Covering a molecule with small reduced density matrices: 10 electrons in 8 orbitals of glyoxylic acid with its C2–C3 bond stretched to 2.70 Å

Glyoxylic acid (C₂H₂O₃, SMILES O=CC(=O)O, with its heavy atoms numbered from the left), with its C2–C3 bond stretched from 1.53 to 2.70 Å. It lies in the xy plane. Bond lengths in Å: O1–C2 1.19; C3–O4 1.20. We keep 10 electrons in 8 localized RHF/6-31G orbitals, and freeze the other 28. Filled in the mean field: 1 = sp(O4), 2 = πz(O1–C2), 3 = πz(C3–O4), 4 = p(O4), 5 = σ(C2–C3). Empty: 6 = σ*(O1–C2–C3), 7 = πz*(O1–C2), 8 = πz*(C3–O4).

H = Σ h_pq E_pq + ½ Σ (pq|rs)(E_pq E_rs − δ_qr E_ps), where E_pq = a_p†a_q + b_p†b_q, and a and b annihilate up and down electrons. Our bounds are for this finite model, defined by these rounded integrals, with h_pq = h_qp, (pq|rs) = (qp|rs) = (rs|pq) and all others zero. Repulsion integrals under 8 were replaced by their mean field. All energies are in millihartree.
h11 = −4856, h22 = −2497, h33 = −4319, h44 = −4426, h55 = −3054, h66 = −2820, h77 = −2234, h88 = −3399, h14 = −9, h15 = 50, h16 = −74, h23 = −2, h27 = 91, h38 = 558, h45 = −228, h46 = 343, h56 = −279, h78 = 14
(11|11) = 875, (11|22) = 120, (11|33) = 620, (11|44) = 681, (11|55) = 232, (11|66) = 240, (11|77) = 133, (11|88) = 444, (22|22) = 592, (22|33) = 133, (22|44) = 139, (22|55) = 259, (22|66) = 358, (22|77) = 528, (22|88) = 151, (33|33) = 616, (33|44) = 585, (33|55) = 294, (33|66) = 272, (33|77) = 148, (33|88) = 498, (44|44) = 689, (44|55) = 271, (44|66) = 270, (44|77) = 155, (44|88) = 448, (55|55) = 470, (55|66) = 412, (55|77) = 305, (55|88) = 378, (66|66) = 438, (66|77) = 397, (66|88) = 322, (77|77) = 561, (77|88) = 167, (88|88) = 547
(13|13) = 79, (14|14) = 99, (16|16) = 13, (18|18) = 41, (26|26) = 10, (27|27) = 163, (34|34) = 28, (35|35) = 10, (38|38) = 140, (45|45) = 13, (46|46) = 40, (48|48) = 11, (56|56) = 138, (57|57) = 10, (58|58) = 34, (67|67) = 19, (68|68) = 19
(11|16) = 45, (11|27) = −14, (11|38) = −194, (11|45) = 34, (11|46) = −120, (11|56) = 53, (22|16) = −13, (22|27) = 105, (22|38) = 14, (22|45) = −26, (22|46) = 46, (22|56) = −92, (33|15) = −10, (33|16) = 17, (33|27) = −16, (33|38) = −113, (33|45) = 40, (33|46) = −78, (33|56) = 83, (44|14) = 9, (44|15) = −8, (44|16) = 21, (44|27) = −18, (44|38) = −138, (44|45) = 40, (44|46) = −107, (44|56) = 60, (55|16) = −16, (55|27) = −50, (55|38) = 70, (55|45) = 10, (55|46) = 38, (55|56) = 59, (66|16) = −14, (66|27) = −30, (66|38) = 36, (66|46) = 39, (66|56) = −19, (77|16) = −15, (77|38) = 16, (77|45) = −33, (77|46) = 55, (77|56) = −115, (88|15) = −14, (88|27) = −18, (88|38) = 27, (88|45) = 40, (88|46) = −30, (88|56) = 128
(13|18) = −54, (14|16) = −28, (15|56) = −11, (16|38) = −15, (16|46) = −10, (18|58) = −10, (27|46) = −8, (27|56) = 24, (34|48) = −14, (35|58) = 18, (35|68) = 13, (36|58) = 12, (38|46) = 49, (38|56) = 36, (45|46) = −9, (45|56) = 36, (46|56) = −18, (57|67) = −13, (58|68) = 24

We want to raise a lower bound on the energy E of the lowest singlet by treating small clusters of orbitals exactly. Which clusters should they be, and how much does it matter that they agree where they overlap? The variational 2-RDM (two-electron reduced density matrix) lower bound, or bootstrap, is a semidefinite program. Its unknowns are the one- and two-body moments (expectation values), and it minimizes ⟨H⟩ under conditions that the true state meets. The moments that it finds, the minimizer, need not be those of any state. They can be taken real, and averaged over spin rotations and the changes of orbitals' signs that leave H unchanged. We start with the sum rules ⟨N⟩ = 10, ⟨E_pq N⟩ = 10⟨E_pq⟩ and ⟨S²⟩ = 0, and with ⟨O†O⟩ ≥ 0 for every O that removes two electrons (the P condition), adds two (Q) or moves one (G). At each step we try several further conditions, and keep the cheapest that gains at least three quarters as much as the best.

For orbital 1, say, α1 = a1†a1, β1 = b1†b1, α1′ = 1 − α1, n1 = E11, m1 = 2 − n1, S1 is its spin, and z1, s1 and d1 project on zero, single and double occupation. A configuration lists the number of electrons in each orbital. The upper bound comes from a trial state, here the lowest singlet eigenvector, at −22284.897. Its main configurations, with their weights rounded down, are 22222000 87.5%, 22220200 3.5%, 20222020 3.3%, 22022002 1.7%, 22112101 0.75%, 22121101 0.60%. Numbers are computed in floating point unless they are called proved. Proved bounds are rounded outwards. Unproved energies and gains can be off by 1 in their last digit, as we round them so that they add up. Working uses the printed numbers, an expectation value given without working uses the unrounded moments, and a 0 may be a small number rounded.

Step 1. P, Q and G give −22292.191, which leaves a gap of 7.294. We show a few of the moments, rounded, in units of 10⁻⁴. We mostly pick ones that differ a lot from the trial state's, or that a test below depends on.
moment | meaning | trial state | minimizer
z5 | σ(C2–C3) empty | 405 | 471
m2m5 | holes in πz(O1–C2) times holes in σ(C2–C3) | 87 | 1143
m2n6 | holes in πz(O1–C2) times electrons in σ*(O1–C2–C3) | 103 | 1191
m3n8 | holes in πz(C3–O4) times electrons in πz*(C3–O4) | 1015 | 1234
n6n8 | electrons in σ*(O1–C2–C3) times electrons in πz*(C3–O4) | 241 | 654
S5·S8 | spin correlation of σ(C2–C3) and πz*(C3–O4) | 6 | 56
E83² | a pair from πz(C3–O4) to πz*(C3–O4) | −2722 | −2909
Against the trial state, the minimizer changes the terms of H that move no electrons by +7.48. Among the others, it saves most on moving a pair from πz(C3–O4) to πz*(C3–O4) (−2.61), then a pair from σ(C2–C3) to σ*(O1–C2–C3) (−2.22), then a pair from σ(C2–C3) to πz*(C3–O4) (−2.16).
With K = n6 + n7 + n8 electrons excited, ⟨K(K − 1)⟩/⟨K⟩ would be 1 for double excitations alone. It is 1.14 in the trial state and 2.29 in the minimizer, whose excitations come in larger bunches.

Erdahl's T1 condition is ⟨O†O + OO†⟩ ≥ 0 for any sum O of products of three annihilators. The three-body terms cancel. T2 is like T1, but for products of a creator followed by two annihilators. The negative eigenvalues of the whole T1 matrix, over spin orbitals, add up to −3457 in those units, with most weight on products of the orbitals 267 (11%), 358 (11%), 266 (9%) and 568 (9%). Those of T2 add up to −19393, led by 5†26 (7%), 6†57 (4%), 6†38 (3%) and 5†56 (3%).

To find the numbered tests, we scan thousands of simple inequalities at the minimizer, and pick a few that it breaks, favouring short ones with a large estimated gain.

(1) An odd number of electrons in πz(C3–O4), σ*(O1–C2–C3) and πz*(C3–O4) leaves a net spin. With Y = m3 + n6 − n8 − 1 and T = S3 + S6 + S8, Y + 2Tz is odd, so its square is at least 1, and averaging over rotations gives 3Y² + 4T² ≥ 3.
⟨Y²⟩ = ⟨1 − m3 − n6 + 3 n8 + 2 z3 + 2 d6 + 2 d8 + 2 m3n6 − 2 m3n8 − 2 n6n8⟩ = 10000 − 690 − 1196 + 3(781) + 2(241) + 2(530) + 2(308) + 2(288) − 2(1234) − 2(654) = 9415
⟨T²⟩ = ⟨¾ s3 + ¾ s6 + ¾ s8 + 2 S3·S6 + 2 S3·S8 + 2 S6·S8⟩ = ¾(207) + ¾(136) + ¾(164) + 2(−6) + 2(−101) + 2(−29) ≈ 108
⟨3Y² + 4T² − 3⟩ = 3(9415) + 4(108) − 30000 = −1323, which is impossible. The trial state gives 326.

(2) The spin of πz*(C3–O4) can couple to σ(C2–C3) only while that holds one electron, and S5·S8 is −¾ in a singlet and ¼ in a triplet. So S5·S8 ≤ ¼ s5.
⟨¼ s5 − S5·S8⟩ = ¼(99) − 56 ≈ −31, which is impossible. The trial state gives 32.

We can ask that a few orbitals have a positive reduced density matrix, with only the electron numbers and spins that the other orbitals can complete. Its higher moments are new unknowns, shared with any other condition on those orbitals.
A condition's cost is its number of Lagrange multipliers: one for an equation or inequality, and r(r + 1)/2 for each spin block with r rows, which makes 6304 for P, Q and G. Its least eigenvalue is that of its matrix at the current minimizer, in the moments' units, with a row for each distinct product of operators. Its gain is the rise in the bound when we add it and solve again. A density matrix has a row for each allowed state. Higher moments are chosen to make the least eigenvalue as large as possible, even where kept conditions share them.
We rank the small sets of orbitals by an estimate of their gain, and try the leading ones and a few others. Once we have kept two sets of four orbitals, we rank only sets of three, and try a set of four only if a test points to it or it was a runner-up in the last step.
condition | cost | least eigenvalue | gain
density matrix of {5,8} | 15 | −15 | 0.175
density matrix of {1,3,8} | 105 | 0 | 0.000
density matrix of {3,5,8} | 105 | −5.9 | 1.166
density matrix of {3,6,8} | 105 | −6.0 | 1.119
density matrix of {5,6,8} | 105 | −5.5 | 1.210
density matrix of {3,4,6,8} | 902 | −2.2 | 2.461
density matrix of {3,5,6,8} | 902 | −3.0 | 3.790
We keep the density matrix of {3,5,6,8}, and the gap falls to 3.504.

T2′ extends T2 by letting each of its two squares add its own single annihilators, on any of the same orbitals, to O. Braces limit O to some orbitals. Doublet or quartet limits O to that spin. An independent density matrix keeps its higher moments to itself, which matters only if it has two or more orbitals in common with another. Three-positivity is ⟨O†O⟩ ≥ 0 for every O with terms of degree one and three, with the three-body moments as new unknowns.
How much of that density matrix was needed? Each of these follows from it, and is tried in its place.
condition | cost | least eigenvalue | gain | part of its gain
T1 on {3,5,6,8} | 220 | −100 | 2.183 | 58%
quartet T2 on {3,5,6,8} | 300 | −86 | 2.483 | 66%
density matrices of {3,5,6}, {3,5,8}, {3,6,8} and {5,6,8} | 420 | −6.2 | 2.121 | 56%
independent density matrices of {3,5,6}, {3,5,8}, {3,6,8} and {5,6,8} | 420 | – | 2.023 | 53%
T2′ on {3,5,6,8} | 2928 | −151 | 3.333 | 88%
T1 on {3,5,6,8} plus T2′ on {3,5,6,8} | 3148 | – | 3.333 | 88%
three-positivity on {3,5,6,8} | 5732 | −92 | 3.733 | 98%

Step 2.
moment | meaning | trial state | minimizer
m2m5 | holes in πz(O1–C2) times holes in σ(C2–C3) | 87 | 1099
m2n6 | holes in πz(O1–C2) times electrons in σ*(O1–C2–C3) | 103 | 1114
m5n7 | holes in σ(C2–C3) times electrons in πz*(O1–C2) | 89 | 1092
S6·S7 | spin correlation of σ*(O1–C2–C3) and πz*(O1–C2) | −1 | 40
E62E75 | electrons from πz(O1–C2) to σ*(O1–C2–C3) and from σ(C2–C3) to πz*(O1–C2) | 229 | 486
⟨K(K − 1)⟩/⟨K⟩ is 2.07, against 1.14 in the trial state.

(3) An odd number of electrons in πz(O1–C2), σ*(O1–C2–C3) and πz*(O1–C2) leaves a net spin. With Y = m2 − n6 − n7 + 1 and T = S2 − S6 + S7, Y + 2Tz is odd, so 3Y² + 4T² ≥ 3.
⟨Y²⟩ = ⟨1 + 3 m2 − n6 − n7 + 2 z2 + 2 d6 + 2 d7 − 2 m2n6 − 2 m2n7 + 2 n6n7⟩ = 10000 + 3(802) − 1176 − 821 + 2(383) + 2(493) + 2(384) − 2(1114) − 2(1567) + 2(1056) = 9679
⟨T²⟩ = ⟨¾ s2 + ¾ s6 + ¾ s7 − 2 S2·S6 + 2 S2·S7 − 2 S6·S7⟩ = ¾(36) + ¾(191) + ¾(53) − 2(−24) + 2(−27) − 2(40) = 124
⟨3Y² + 4T² − 3⟩ = 3(9679) + 4(124) − 30000 = −467, which is impossible. The trial state gives 2.9.

(4) The spin of σ*(O1–C2–C3) can couple to πz*(O1–C2) only while that holds one electron. So S6·S7 ≤ ¼ s7.
⟨¼ s7 − S6·S7⟩ = ¼(53) − 40 = −26.75, which is impossible. The trial state gives 9.1.

condition | cost | least eigenvalue | gain if independent | gain
density matrix of {6,7} | 15 | −13 | – | 0.038
density matrix of {1,4,5} | 105 | 0 | – | 0.000
density matrix of {2,5,6} | 105 | −17 | 0.402 | 0.412
density matrix of {2,5,7} | 105 | −20 | – | 0.786
density matrix of {2,6,7} | 105 | −17 | – | 0.839
density matrix of {5,6,7} | 105 | −14 | 0.404 | 0.425
density matrix of {2,4,5,6} | 902 | −7.3 | 0.755 | 0.893
density matrix of {2,5,6,7} | 902 | −8.5 | 1.375 | 1.443
We keep the density matrix of {2,5,6,7}, and the gap falls to 2.061.

Step 3.
moment | meaning | trial state | minimizer
m2m3 | holes in πz(O1–C2) times holes in πz(C3–O4) | 45 | 8
m4n7 | holes in p(O4) times electrons in πz*(O1–C2) | 15 | 99
n7n8 | electrons in πz*(O1–C2) times electrons in πz*(C3–O4) | 48 | 169
E87 | an electron from πz*(O1–C2) to πz*(C3–O4) | −19 | −98
E83E64 | electrons from πz(C3–O4) to πz*(C3–O4) and from p(O4) to σ*(O1–C2–C3) | −1633 | −1716

The negative eigenvalues of T1 add up to −846, led by 237 (17%), 568 (16%), 467 (9%) and 238 (8%). Those of T2 add up to −3032, led by 8†27 (6%), 3†56 (3%), 6†27 (3%) and 7†38 (3%).

(5) This tests the amplitude for moving an electron from πz*(O1–C2) to πz*(C3–O4) with the T1 operators u = a2a3a7 and v = a2a3a8, writing (u,v) for ⟨u†v + vu†⟩.
(u,u) = ⟨α2α3α7 + α2′α3′α7′⟩ = ⟨½ n7 + ¼ m2m3 − ¼ m2n7 − ¼ m3n7 + ⅓ S2·S3 + ⅓ S2·S7 + ⅓ S3·S7⟩ = ½(789) + ¼(8) − ¼(1507) − ¼(66) + ⅓(−2) + ⅓(−29) + ⅓(−4) ≈ −8.4, which is already impossible
(v,v) = ⟨α2α3α8 + α2′α3′α8′⟩ = ⟨½ n8 + ¼ m2m3 − ¼ m2n8 − ¼ m3n8 + ⅓ S2·S3 + ⅓ S2·S8 + ⅓ S3·S8⟩ = ½(675) + ¼(8) − ¼(92) − ¼(1049) + ⅓(−2) + ⅓(7) + ⅓(−107) = 20.25
(u,v) = ⟨a8†a7 − a8†a7α2′ − a8†a7α3′⟩ = ⟨½ E87 − ⅙ E87m2 − ⅙ E87m3 − ⅙ E82E27 − ⅙ E83E37⟩ = ½(−98) − ⅙(−36) − ⅙(−13) − ⅙(−20) − ⅙(−3) = −37
For O = 2u + v, (O,O) = 4(−8.4) + 20.25 + 4(−37) ≈ −161, which is impossible. The trial state gives 27.1.

condition | cost | least eigenvalue | gain if independent | gain
density matrix of {2,4,7} | 105 | −1.1 | 0.013 | 0.014
density matrix of {2,7,8} | 105 | −1.9 | 0.180 | 0.191
density matrix of {3,4,8} | 105 | 0.01 | 0.000 | 0.000
density matrix of {3,7,8} | 105 | −1.2 | 0.023 | 0.073
density matrix of {2,3,7,8} | 902 | −0.84 | 0.277 | 0.350
We keep the density matrix of {2,3,7,8}, and the gap falls to 1.711.

In one more step we solve with 4 conditions, but the one that we would keep narrows the gap by only 2%. We stop without it.

These three additions cost 2706. Leaving out each addition in turn would lose 3.218, 1.369 and 0.350. For comparison, P, Q and G would leave 1.766 with all of T1 at a cost of 15792, or 0.168 with all of T2′ at a cost of 164856.

For the conditions that we kept, the Lagrange multipliers write H as a constant plus terms with nonnegative expectation values (a sum-of-squares certificate, too long to print). Rounding them and the trial state, checking in exact arithmetic and rounding the result outwards proves −22286.609 ≤ E ≤ −22284.896.
Evaluating the certificate in the trial state shows where the remaining gap is, rounded so as to add up: 0.106 in P, 0.315 in Q, 0.892 in G, 0.226 in the density matrix of {3,5,6,8}, 0.133 in the density matrix of {2,5,6,7} and 0.039 in the density matrix of {2,3,7,8}.